A nuclear rotor with two frozen quasiparticles at spin 21: bounds from sums of squares

A rigid core with rotational constants a_k = 4, 1, 4 carries a fixed angular momentum j = (9/2, 0, 9/2). Its energy is Σ a_k (S_k − j_k)², less the constant 162. On the 43 states of S = 21, with [S_x, S_y] = iS_z,
H = 4 S_x² + S_y² + 4 S_z² − 36 S_x − 36 S_z.
Bound the lowest eigenvalue E.

Bounds are rounded outwards (lower ones down, upper ones up). Gaps and percentages come from the printed numbers, unless stated otherwise.

A coherent state along the unit vector n has ⟨S_x²⟩ = 430.5 n_x² + 10.5, so ⟨H⟩ = 1722 n_x² + 430.5 n_y² + 1722 n_z² − 756 n_x − 756 n_z + 94.5. At n = (0.293, √0.828302, 0.293), E ≤ 303.732. At the unrounded minimum the curvatures of ⟨H⟩/S are 101.93 and 123.00, so harmonic fluctuations would lower its 303.7317 by (√123.00 − √101.93)²/4, to 303.4844 (uncertified). With m the projection on the unrounded best n, the states m = 20 and 19 lie 112 and 220 above m = 21, and |⟨21|H|19⟩| ≈ 7.54. Mixing m ≥ 19 gives E ≤ 303.4730, m ≥ 17 gives E ≤ 303.4693 and m ≥ 13 gives E ≤ 303.4692.

Berezin–Lieb. H is an integral over coherent-state projectors, which resolve the identity, of a function found by S_x → 22 n_x and S_x² → 22·22.5 n_x² − 11. So E is at least that function's minimum on the sphere. The function is 1980 n_x² + 495 n_y² + 1980 n_z² − 792 n_x − 792 n_z − 99. Adding −495 (n² − 1) and completing squares, E ≥ −99 + 495 − 396²/1485 − 396²/1485 ≥ 184.800.

Real squares. Adding −1 times the Casimir S_x² + S_y² + S_z² = 462 gives H − 462 = 3 S_x² + 3 S_z² − 36 S_x − 36 S_z. Completing each square, E ≥ 462 − 18²/3 − 18²/3 ≥ 246.000. Equality would need the sharp values S_x = 6 and S_z = 6, against ΔS_x ΔS_y ≥ |⟨S_z⟩|/2 = 3.

Complex squares are positive too, and bring in the commutators:
A = 3.00034 S_x + 0.023 iS_y − 17.989, A†A = 9.0020401156 S_x² + 0.000529 S_y² − 107.94623252 S_x − 0.06900782 S_z + 323.604121,
B = 3.00034 S_z − 0.022 iS_y − 17.9885, B†B = 0.000484 S_y² + 9.0020401156 S_z² − 0.06600748 S_x − 107.94323218 S_z + 323.58613225.
With −0.99966 times the Casimir,
H − 461.84292 = 3.00034 S_x² + 0.00034 S_y² + 3.00034 S_z² − 36 S_x − 36 S_z = A†A/3.00034 + B†B/3.00034 + r S_y² − 17.989²/3.00034 − 17.9885²/3.00034,
where r = 0.00034 − 0.023²/3.00034 − 0.022²/3.00034 ≈ 2.4×10⁻⁶ > 0. So E ≥ 461.84292 − 17.989²/3.00034 − 17.9885²/3.00034 ≥ 246.137.

Diagonalization gives E ≤ 303.469188, which is about 0.263 below the best coherent state's 303.7317. Gaps are shares of that 0.263. The ground state's unrounded moments give ⟨A†A/3.00034⟩ ≈ 29, ⟨B†B/3.00034⟩ ≈ 29 and ⟨r S_y²⟩ ≈ 0.00087. The harmonic estimate is too high by 5.8%. The best sums of squares of polynomials of degree d in the spin give these bounds, beside the (uncertified) moments of their dual solutions. Each row has its own certificate, which isn't printed, so d = 1 can beat the rounded squares above.
d | operators | E ≥ | gap | ⟨S_x²⟩ | ⟨S_y²⟩ | ⟨S_z²⟩ | ⟨S_x⟩ | ⟨S_z⟩ | time
1 | 4 | 246.138353 | 21799% | 35.97 | 390.06 | 35.97 | 6.00 | 6.00 | 20 ms
2 | 9 | 303.391598 | 30% | 47.56 | 366.87 | 47.56 | 6.17 | 6.17 | 70 ms
3 | 16 | 303.468962 | 0.086% | 47.52 | 366.96 | 47.52 | 6.16 | 6.16 | 0.2 s
4 | 25 | 303.469184 | 0.0015% | 47.52 | 366.96 | 47.52 | 6.16 | 6.16 | 0.5 s
exact | – | 303.469187 | – | 47.52 | 366.96 | 47.52 | 6.16 | 6.16 | –

For other spins, with the linear terms multiplied by S/21, the energy, that scale and each method's gap are below. The row S = 21 uses the figures above, and the others unrounded ones.
S | E ≤ | scale | Berezin–Lieb | real squares | d = 1 | d = 2
5 | 31.242 | 0.153 | 19976% | 8820% | 8744% | 72%
21/2 | 95.399 | 0.152 | 40093% | 18861% | 18775% | 63%
21 | 303.470 | 0.263 | 45121% | 21851% | 21799% | 30%
42 | 1057.101 | 0.490 | 47796% | 23493% | 23464% | 14%
84 | 3914.359 | 0.947 | 49106% | 24319% | 24304% | 7.0%